Two equal rooms joined by two doors

The hard box 0 < x < 18, 0 < y < 8 has a thin hard wall at x = 9, open for 0 < y < 3 and 4 < y < 8. Bound the lowest levels of the continuum −∇².

Bounds, including those on the lowest level's shift, are rounded outwards (lower ones down, upper ones up). Gaps and the shift come from the printed numbers.

Without the wall, the first levels are 97π²/5184 = 0.1847 and 145π²/5184 = 0.27606. With the doors shut, the first is 145π²/5184 = 0.27606. At energy E, the mode sin qy with q = mπ/8 has κ = √(q² − E), and with unit value at the wall and zero at both ends, its slope drops there by D = 2κ coth 9κ.

Weinstein's method lowers the levels by relaxing ψ = 0 on the wall to the single condition ∫gψ dy = 0. Take g = 10 on (3, 3.25), 5 on (3.25, 3.75) and 12 on (3.75, 4), so that G = ∫g sin qy dy = [10 cos(3q) − 5 cos(13q/4) + 7 cos(15q/4) − 12 cos(4q)]/q. At E = 0.242:

m | κ | D | G | G²/D ≤
1 | 0.29629i | −1.1523 | 7.7961 | −52.74
2 | 0.6123 | 1.225 | 2.828 | 6.53
3 | 1.0705 | 2.141 | −6.286 | 18.46
4 | 1.492 | 2.984 | −4.7404 | 7.54
5 | 1.901 | 3.802 | 3.852 | 3.91
6 | 2.3043 | 4.609 | 5.210 | 5.89
7 | 2.7045 | 5.409 | −1.403 | 0.37
8 | 3.103 | 6.206 | −4.302 | 2.99
9 | 3.500 | 7.000 | −0.219 | 0.01
10 | 3.896 | 7.792 | 2.617 | 0.88

The later terms add at most 4.36, for a total of at most −1.8. A negative total means that the constraint removes the one level below E, so λ₁ ≥ 0.242. From above, let ψ solve −∇²ψ = Eψ in each room. Across the doors it is piecewise linear, with 0 at the ends and 3 at 1.5, 3 at 2.5, 5 at 4.5 and 6 at 6. Its transform is F = [2 sin(3q/2) + 6 sin(5q/2) − 6 sin(3q) − 10 sin(4q) + 28/3 sin(9q/2) + 11/3 sin(6q)]/q². At E = 0.247:

m | κ | D | F | F²D ≤
1 | 0.30461i | −1.4405 | 14.9365 | −321.3
2 | 0.6082 | 1.216 | −6.630 | 53.5
3 | 1.068 | 2.136 | 7.393 | 116.8
4 | 1.490 | 2.980 | 3.960 | 46.8
5 | 1.8996 | 3.799 | −2.751 | 28.8
6 | 2.303 | 4.606 | −2.208 | 22.5
7 | 2.7036 | 5.407 | 0.227 | 0.3
8 | 3.102 | 6.204 | 1.351 | 11.4
9 | 3.499 | 6.998 | −0.161 | 0.2
10 | 3.8954 | 7.791 | −0.720 | 4.1

The later terms add at most 29.6, for a total of at most −7.3. This has the sign of ∫|∇ψ|² − Eψ², so λ₁ ≤ 0.247. With several functions of each kind the sums become matrices, whose negative eigenvalues count the levels. The first row below starts afresh, with a constant g on each piece of wall and a single hat function in each door, and later rows subdivide these, most finely near the wall's tips. Levels that the first row already fixes to within 0.05% are left out.

functions g, ψ | λ₁ | λ₃ | λ₅ | λ₁'s gap/shift | time
1, 2 | 0.241 to 0.255 | 0.512 to 0.547 | 0.662 to 0.686 | 43% | 0.2 s
4, 6 | 0.2428 to 0.2454 | 0.5158 to 0.5228 | 0.6702 to 0.6757 | 8.1% | 0.2 s
8, 14 | 0.24353 to 0.24413 | 0.5175 to 0.5191 | 0.6713 to 0.6725 | 1.9% | 0.3 s
18, 29 | 0.243767 to 0.243825 | 0.5180 to 0.5183 | 0.6716 to 0.6718 | 0.18% | 0.4 s

The shift of λ₁ from the shut room is 0.03223 to 0.03230, and the table divides by the first. This shift is also the splitting from the lowest odd state, since that ignores the doors.